Onsager's bound for 14 line charges in a round harmonic trap

14 classical line charges (or point vortices) move in a plane: 2 of kind A (charge q = 3, stiffness s = 1) and 12 of kind B (charge q = 1, stiffness s = 2). A pair at distance r has the energy −qq′ ln r, and the trap gives each particle qsρ²/2, where ρ is its distance from the centre. A charge 10 of the same sign is fixed at the centre. Enclose the lowest energy E₀.

Bounds are rounded outwards (lower ones down, upper ones up). Percentage gaps come from the printed bounds.

Onsager's idea is to smear each charge over a disc of radius a. By Newton's theorem that can only lower the repulsions, and it adds the self-energy q²(1/8 − ½ ln a). The result is a charged fluid, whose energy is convex in its density, so it can't lie below the fluid's equilibrium.

The fluid. A layer that encloses the charge y balances at ρ² = y/s, and adds (y/2)(1 − ln(y/s)) per unit charge, whose integral is y²(3/8 − ¼ ln(y/s)). Stiffer kinds lie inside, with empty gaps between them.
kind | y | ρ | energy
B | 10 to 22 | 2.236 to 3.317 | −105.91
A | 22 to 28 | 4.69 to 5.292 | −166.60
The total is −272.51.

Smearing also raises a particle's trap energy by (1/4)qsa². The two costs are least at a² = q/s, when the disc has the fluid's density, and then total q²(3/8 − ½ ln a). The table uses the unrounded a.
kind | a | cost each | cost in all
A | 1.7321 | 0.90312 | 1.81
B | 0.7071 | 0.54829 | 6.58
Subtracting 8.39 gives E₀ ≥ −280.90.

The best of 300 numerical descents gives −280.90 ≤ E₀ ≤ −272.59. Its particles lie at these ρ:
kind | fluid | crystal | 2a | median distance to the nearest particle of any kind
A | 4.69–5.29 | 2 at 4.69 | 3.46 | 2.65
B | 2.24–3.32 | 4 at 2.64, 8 at 2.93–2.96 | 1.41 | 1.21

Overlapping discs account for 0.1% of the gap (uncertified, from unrounded values): 10 BB pairs within 1.41, the closest at 1.19. The rest is the smeared crystal's energy above the fluid's. Relative to Σq² = 30, the gap is 28%. Other shapes, each at its best size, do no better:
smearing | lower bound | gap
hollow rings | −282.34 | 33%
Gaussian clouds | −281.48 | 30%
discs of one radius, 1 | −283.8 | 37%